Which solvable potential comes closest to the Cornell potential for bottom–charm mesons?

In the continuum in three dimensions, H = −0.4∇² + V(r), in GeV and GeV⁻¹, for a reduced mass of 1.25, with V(r) = −0.25/r + 0.2r. With n radial nodes, bound the levels (n = 0, ℓ = 0), (n = 0, ℓ = 2), (n = 1, ℓ = 1) and (n = 2, ℓ = 0) by pointwise comparison with solvable potentials. Errors, in brackets, are relative to the kinetic energy.

Bounds are rounded outwards (lower ones down, upper ones up). Errors and the gap come from the printed numbers.

Let U be V plus the centrifugal term. If U − W ≥ c everywhere, min–max puts each level above c plus W's level, and U − W ≤ c puts it below. Each c is proved in interval arithmetic, for rounded parameters. Only some of the forms tried are listed. On each side the last is the best, leaving aside any that barely improves on a simpler one. Errors are measured from the middle of the node count's interval.

For n = 0, ℓ = 0, U = −0.25/r + 0.2r, and a validated node count gives 0.4074 < E < 0.4075, with a kinetic energy near 0.269.
- The Coulomb form, W = 0.4[s(s − 1)/r² − b/r], has the level 0.4[−b²/(2n + 2s)²]. With s = 1 and b = 1.51: W = −0.604/r and U − W ≥ 0.5321, tightest at r ≈ 1.3. Adding 0.4[−(1.51/2)²] ≈ −0.2280 gives E ≥ 0.304 (38%).
- The Pöschl–Teller form, W = 0.4[α²s(s − 1)/sinh²(αr) − α²b(b + 1) sech²(αr)], has the level 0.4[−α²(b − s − 2n)²] if b > s + 2n. With α = 0.51, s = 0.81 and b = 2.38: W = −0.016011756/sinh²(0.51r) − 0.836939376 sech²(0.51r) and U − W ≥ 0.625, tightest at r ≈ 0.49 and 2.2. Adding 0.4[−(0.51·1.57)²] ≈ −0.2564 gives E ≥ 0.368 (15%).
- From below, the search found no gain from moving s away from 1 in the Coulomb form.
- The oscillator form, W = 0.4[s(s − 1)/r² + b²r²], has the level 0.4[b(4n + 2s + 1)]. With s = 1 and b = 0.423: W = 0.0715716r² and U − W ≤ −0.0099, tightest at r ≈ 1.9. Adding 0.4[0.423·3] ≈ 0.5076 gives E ≤ 0.498 (34%).
- The trigonometric Rosen–Morse form, W = 0.4[s(s − 1)α²/sin²(αr) − bα cot(αr)], has the level 0.4[−b²/(2n + 2s)² + α²(n + s)²] inside a wall at π/α. With α = 0.66, s = 1.18 and b = 1.39: W = 0.037008576/sin²(0.66r) − 0.36696 cot(0.66r) and U − W ≤ 0.334, tightest at r ≈ 0.66 and 2.4. Adding 0.4[0.7788² − (1.39/2.36)²] ≈ 0.1039 gives E ≤ 0.438 (11%).
- From above, the search found no gain from moving s away from 1 in the oscillator form.
The gap is 26%. This is how far the two best curves lie from U:
r | 0.4 | 0.87 | 1.6 | 2.5 | 3.6
probability inside r | 2% | 15% | 51% | 84% | 98%
Pöschl–Teller, below | 0.0125 | 0.0295 | 0.0161 | 0.0058 | 0.1082
trigonometric Rosen–Morse, above | 0.0650 | 0.0055 | 0.0115 | 0.0004 | 0.1423

For n = 0, ℓ = 2, U = −0.25/r + 0.2r + 2.4/r², and a validated node count gives 0.99201 < E < 0.99202, with a kinetic energy near 0.384.
- Coulomb, with s = 3 and b = 5.62: W = 2.4/r² − 2.248/r and U − W ≥ 1.2642, tightest at r ≈ 3.2. Adding 0.4[−(5.62/6)²] ≈ −0.3509 gives E ≥ 0.913 (21%).
- Pöschl–Teller, with α = 0.17, s = 2.76 and b = 11.1: W = 0.056153856/sinh²(0.17r) − 1.5526236 sech²(0.17r) and U − W ≥ 1.79214, tightest at r ≈ 4.3. Adding 0.4[−(0.17·8.34)²] ≈ −0.80406 gives E ≥ 0.9880 (1.0%).
- Oscillator, with s = 3 and b = 0.279: W = 2.4/r² + 0.0311364r² and U − W ≤ 0.2472, tightest at r ≈ 3.5. Adding 0.4[0.279·7] ≈ 0.7812 gives E ≤ 1.029 (9.6%).
- Trigonometric Rosen–Morse, with α = 0.3, s = 3.71 and b = 5.67: W = 0.3619476/sin²(0.3r) − 0.6804 cot(0.3r) and U − W ≤ 0.73613, tightest at r ≈ 2.3 and 4.3. Adding 0.4[1.113² − (5.67/7.42)²] ≈ 0.26194 gives E ≤ 0.9981 (1.6%).

For n = 1, ℓ = 1, U = −0.25/r + 0.2r + 0.8/r², and a validated node count gives 1.1474 < E < 1.1475, with a kinetic energy near 0.439.
- Coulomb, with s = 2 and b = 5.62: W = 0.8/r² − 2.248/r and U − W ≥ 1.2642, tightest at r ≈ 3.2. Adding 0.4[−(5.62/6)²] ≈ −0.3509 gives E ≥ 0.913 (53%).
- Pöschl–Teller, with α = 0.18, s = 1.78 and b = 10.7: W = 0.017993664/sinh²(0.18r) − 1.6224624 sech²(0.18r) and U − W ≥ 1.7548, tightest at r ≈ 1.3 and 4.9. Adding 0.4[−(0.18·6.92)²] ≈ −0.6206 gives E ≥ 1.134 (3.1%).
- Oscillator, with s = 2 and b = 0.252: W = 0.8/r² + 0.0254016r² and U − W ≤ 0.3324, tightest at r ≈ 4.2. Adding 0.4[0.252·9] ≈ 0.9072 gives E ≤ 1.240 (21%).
- Trigonometric Rosen–Morse, with α = 0.32, s = 2.65 and b = 4.62: W = 0.1790976/sin²(0.32r) − 0.59136 cot(0.32r) and U − W ≤ 0.7858, tightest at r ≈ 1.4 and 5.1. Adding 0.4[1.168² − (4.62/7.3)²] ≈ 0.3855 gives E ≤ 1.172 (5.6%).

For n = 2, ℓ = 0, U = −0.25/r + 0.2r, and a validated node count gives 1.2949 < E < 1.2950, with a kinetic energy near 0.497.
- Pöschl–Teller, with α = 0.21, s = 0.77 and b = 9.55: W = −0.003124044/sinh²(0.21r) − 1.7772741 sech²(0.21r) and U − W ≥ 1.6396, tightest at r ≈ 0.51 and 5.4. Adding 0.4[−(0.21·4.78)²] ≈ −0.4030 gives E ≥ 1.236 (12%).
- Oscillator, with s = 1 and b = 0.232: W = 0.0215296r² and U − W ≤ 0.4121, tightest at r ≈ 4.9. Adding 0.4[0.232·11] ≈ 1.0208 gives E ≤ 1.433 (28%).
- Trigonometric Rosen–Morse, with α = 0.34, s = 1.66 and b = 3.5: W = 0.050660544/sin²(0.34r) − 0.476 cot(0.34r) and U − W ≤ 0.8552, tightest at r ≈ 0.83 and 5.8. Adding 0.4[1.2444² − (3.5/7.32)²] ≈ 0.5280 gives E ≤ 1.384 (18%).

By these comparisons, the step from (n = 0, ℓ = 2) up to (n = 1, ℓ = 1) is between 0.135 and 0.184, which proves their order.